A Peierls distortion of the extended Hubbard model on a chain with four-rings, hexagons and eight sites per cell at n = 3/4

Spin-½ electrons move on an infinite one-dimensional lattice with sites A, B, C, D, E, F, G and L in each cell. Each cell's bonds, with the far end's cell offset in brackets, are of two types:
  α: A–B, A–C, B–D, C–D, E–F, E–G, F–L, G–L
  β: B–L, C–E, F–D(1), G–A(1)
Each site has three bonds.

  H = Σ_bonds [−t T_ij + V n_i n_j] + Σ_sites U d_i,

with T_ij = Σ_σ (c†_iσ c_jσ + h.c.), n_i = n_i↑ + n_i↓ and d_i = n_i↑ n_i↓. Here t = 1, V = 2 and U = 5. There are n = 3/4 electrons per site, or 6 per cell, and e is the ground-state energy per site. A static distortion multiplies t by 1 + u on A–B, C–D, E–G and F–L, and by 1 − u on A–C, B–D, E–F and G–L, at an elastic cost Ku² per site, with |u| ≤ 1. For which K does the minimum of Φ = e(u) + Ku² provably lie at u ≠ 0, and where?

Bounds on e, Φ and |u| are rounded outwards (lower ones down, upper ones up), and the limits on K down. Gaps come from the printed numbers.

Lower bounds come from Anderson's argument. In a symmetry-averaged state equivalent terms have equal means, so one cell of H − μ Σ n_i has the same mean as any cluster operator h with the same total coefficient for each type of term. That mean is at least the lowest level of h over all particle numbers. All sites are equivalent. At u ≠ 0 only the symmetries that keep the distortion count, so some types split. The coefficients are optimized on the sites A0 B0 D0 L0, and then on A0 B0 C0 D0 E0 F0 G0 L0, there with T_ij and S_i·S_j allowed on further pairs (S_i the spin at i), in 3 s a point. Sites are named by position, so B1 is site B of cell 1. Upper bounds are from matrix-product states of bond dimension up to 56. The gap between the two is given relative to the energy 1.214 that the undistorted trial state gains over uncorrelated sites, filled at random so as to minimize just the on-site terms. At u = 0 these have energy 1.688.

At u = 0, with sites numbered from 1 as listed, the coefficients on four sites, at μ = 5.02, round to
  h = −8(T_12 + T_23)/2 − 4 T_24 + 9.76(d_1 + d_3)/2 + 25.36 d_2 + 4.88 d_4 + 16(n_1 n_2 + n_2 n_3)/2 + 8 n_2 n_4 − 13.59(n_1 + n_3)/2 − 19.78 n_2 − 6.79 n_4.
With 0, 1, 2, … electrons the lowest levels are about 0.00, −22.78, −30.030, −29.27, −30.039, −29.53, −30.048, 0.92, 55.68. The proved minimum gives e ≥ [−30.0485 + 5.02 × 6]/8 ≥ 0.008. A separate certificate, not shown, has less rounded coefficients, and its own minimum over all particle numbers gives 0.010.

At u = 0.5, the coefficients on four sites, at μ = 4.89, round to
  h = −6 T_12 − 2 T_23 − 4 T_24 + 4.61 d_1 + 25.99 d_2 + 4.34 d_3 + 5.06 d_4 + 8 n_1 n_2 + 8 n_2 n_3 + 8 n_2 n_4 − 5.16 n_1 − 19.51 n_2 − 7.26 n_3 − 7.19 n_4.
The levels are about 0.00, −22.83, −29.893, −29.887, −29.878, −29.872, −29.81, 1.91, 57.76. The proved minimum gives e ≥ [−29.8932 + 4.89 × 6]/8 ≥ −0.070. A separate certificate with less rounded coefficients gives −0.069.

The table's other lower bounds, including all those on 8 sites, come from separate certificates that are not shown. Unless stated otherwise, what follows uses the better lower bound in each row.
u | lower bound, 4 sites | lower bound, 8 sites | upper bound | gap
0 | 0.010 | 0.380 | 0.474 | 7.7%
0.1 | 0.008 | 0.355 | – | –
0.2 | 0.002 | 0.317 | 0.450 | 11%
0.3 | −0.011 | 0.274 | 0.421 | 12%
0.4 | −0.035 | 0.228 | 0.383 | 13%
0.5 | −0.069 | 0.179 | 0.337 | 13%
0.6 | −0.110 | 0.128 | 0.288 | 13%
0.8 | −0.213 | 0.015 | 0.177 | 13%
1 | −0.339 | −0.108 | – | –

The lattice distorts if some trial state has Φ below the lower bound at u = 0:
  u = 0.2: 0.450 is too high
  u = 0.3: 0.421 is too high
  u = 0.4: 0.383 is too high
  u = 0.5: (0.380 − 0.337)/0.5² proves it for K < 0.172
  u = 0.6: (0.380 − 0.288)/0.6² proves it for K < 0.255
  u = 0.8: (0.380 − 0.177)/0.8² proves it for K < 0.317
So u ≠ 0 for every K < 0.317. The bound from four sites would prove nothing. If the trial energy at u = 0 were exact, the limit would be 0.600.

A symmetry reverses u, and e is concave in u since H is linear in it. So between grid points e lies above the chords of the lower bounds. At K = 0.25 the best trial state has Φ ≤ 0.177 + 0.25 × 0.8² ≤ 0.337.
range of u | slope of the chord | Φ is at least | verdict
0 to 0.1 | −0.25 | 0.357 | excluded
0.1 to 0.2 | −0.38 | 0.327 | possible
0.2 to 0.3 | −0.43 | 0.296 | possible
0.3 to 0.4 | −0.46 | 0.268 | possible
0.4 to 0.5 | −0.49 | 0.241 | possible
0.5 to 0.6 | −0.51 | 0.218 | possible
0.6 to 0.8 | −0.565 | 0.175 | possible
0.8 to 1 | −0.615 | 0.142 | possible
Solving for the crossings, and rounding outwards, leaves 0.16 ≤ |u| ≤ 1.

At K = 0.17, u = 0.8 gives Φ ≤ 0.286, which leaves 0.3 ≤ |u| ≤ 1. At K = 0.5, u = 0.5 gives Φ ≤ 0.462, which leaves every u. At K = 2, u = 0 gives Φ ≤ 0.474, which leaves |u| ≤ 0.33.